A waveguide of width 4 with two bulges

x | 0 | 2 | 6 | 7 | 13 | 17 | 20 | 21
ceiling | 4 | 7 | 2 | 4 | −1 | 0 | 1 | 1
floor | 0 | 1 | −1 | −2 | −4 | −3 | −2 | −3

Two hard walls run straight between these heights, and level beyond them. Bound the eigenvalues λₙ of −∇² below the continuum.

Bounds are rounded outwards (lower ones down, upper ones up), and all levels with the potential V are rounded down.

The continuum's edge is π²/16 = 0.6168503. A cross-section of width w costs at least V = π²/w², so the lowest level of −f″ + Vf is a lower bound. Trial states f(x) times the local transverse ground state instead see W = V + (π²(a² + ab + b²)/3 + (a − b)²/4)/w², where a and b are the floor's and ceiling's slopes. So every level of −f″ + Wf is an upper bound (Born–Huang).

x | w | a, b | Ww²
0 to 2 | 4 to 6 | 1/2, 3/2 | 25π²/12 + 1/4 = 20.81
2 to 6 | 6 to 3 | −1/2, −5/4 | 29π²/16 + 9/64 = 18.03
6 to 7 | 3 to 6 | −1, 2 | 2π² + 9/4 = 21.99
7 to 13 | 6 to 3 | −1/3, −5/6 | 49π²/36 + 1/16 = 13.50
13 to 17 | 3 | 1/4, 1/4 | 17π²/16 = 10.49
17 to 20 | 3 | 1/3, 1/3 | 10π²/9 = 10.97
20 to 21 | 3 to 4 | −1, 0 | 4π²/3 + 1/4 = 13.41

At the energy edge − κ², the solution that decays on the left starts with f′/f = κ. By Sturm, a level lies lower exactly if f has a node or ends with f′/f < −κ. In unit steps, integrate with each step's least V at κ = 0.45, and with its largest W at κ = 0. The integration carries unrounded values.

to x | w there | least V | f′/f | largest W | f′/f
1 | 5 | 0.395 | 0.296 | 1.301 | 0.561
2 | 6 | 0.274 | 0.114 | 0.832 | 0.500
3 | 21/4 | 0.274 | −0.030 | 0.654 | 0.360
4 | 9/2 | 0.358 | −0.090 | 0.890 | 0.459
5 | 15/4 | 0.487 | −0.020 | 1.282 | 0.731
6 | 3 | 0.702 | 0.247 | 2.003 | 1.126
7 | 6 | 0.274 | 0.079 | 2.443 | 1.335
8 | 11/2 | 0.274 | −0.063 | 0.446 | 0.478
9 | 5 | 0.326 | −0.164 | 0.540 | 0.267
10 | 9/2 | 0.395 | −0.220 | 0.666 | 0.250
11 | 4 | 0.487 | −0.189 | 0.844 | 0.374
12 | 7/2 | 0.617 | 0.001 | 1.102 | 0.599
13 | 3 | 0.806 | 0.348 | 1.500 | 0.878
14 | 3 | 1.097 | 0.706 | 1.165 | 0.770
15 | 3 | 1.097 | 0.802 | 1.165 | 0.747
16 | 3 | 1.097 | 0.821 | 1.165 | 0.742
17 | 3 | 1.097 | 0.825 | 1.165 | 0.741
18 | 3 | 1.097 | 0.826 | 1.218 | 0.768
19 | 3 | 1.097 | 0.826 | 1.218 | 0.774
20 | 3 | 1.097 | 0.826 | 1.218 | 0.775
21 | 4 | 0.617 | 0.572 | 1.490 | 0.908

The first ends above −0.45 with no node, so no level is below 0.4143. The second fails to show binding. These and finer steps give these levels, where with V only the first is a bound:

step | levels with V | with W
1 | 0.4236, 0.5158 | unbound
1/4 | 0.4765, 0.5527 | unbound
1/32 | 0.4937, 0.5658 | unbound

Neumann cuts at x = 0 and 21 leave level 1 at or above 0.6348, so no level lies below the edge. The stepped V also has two spurious levels.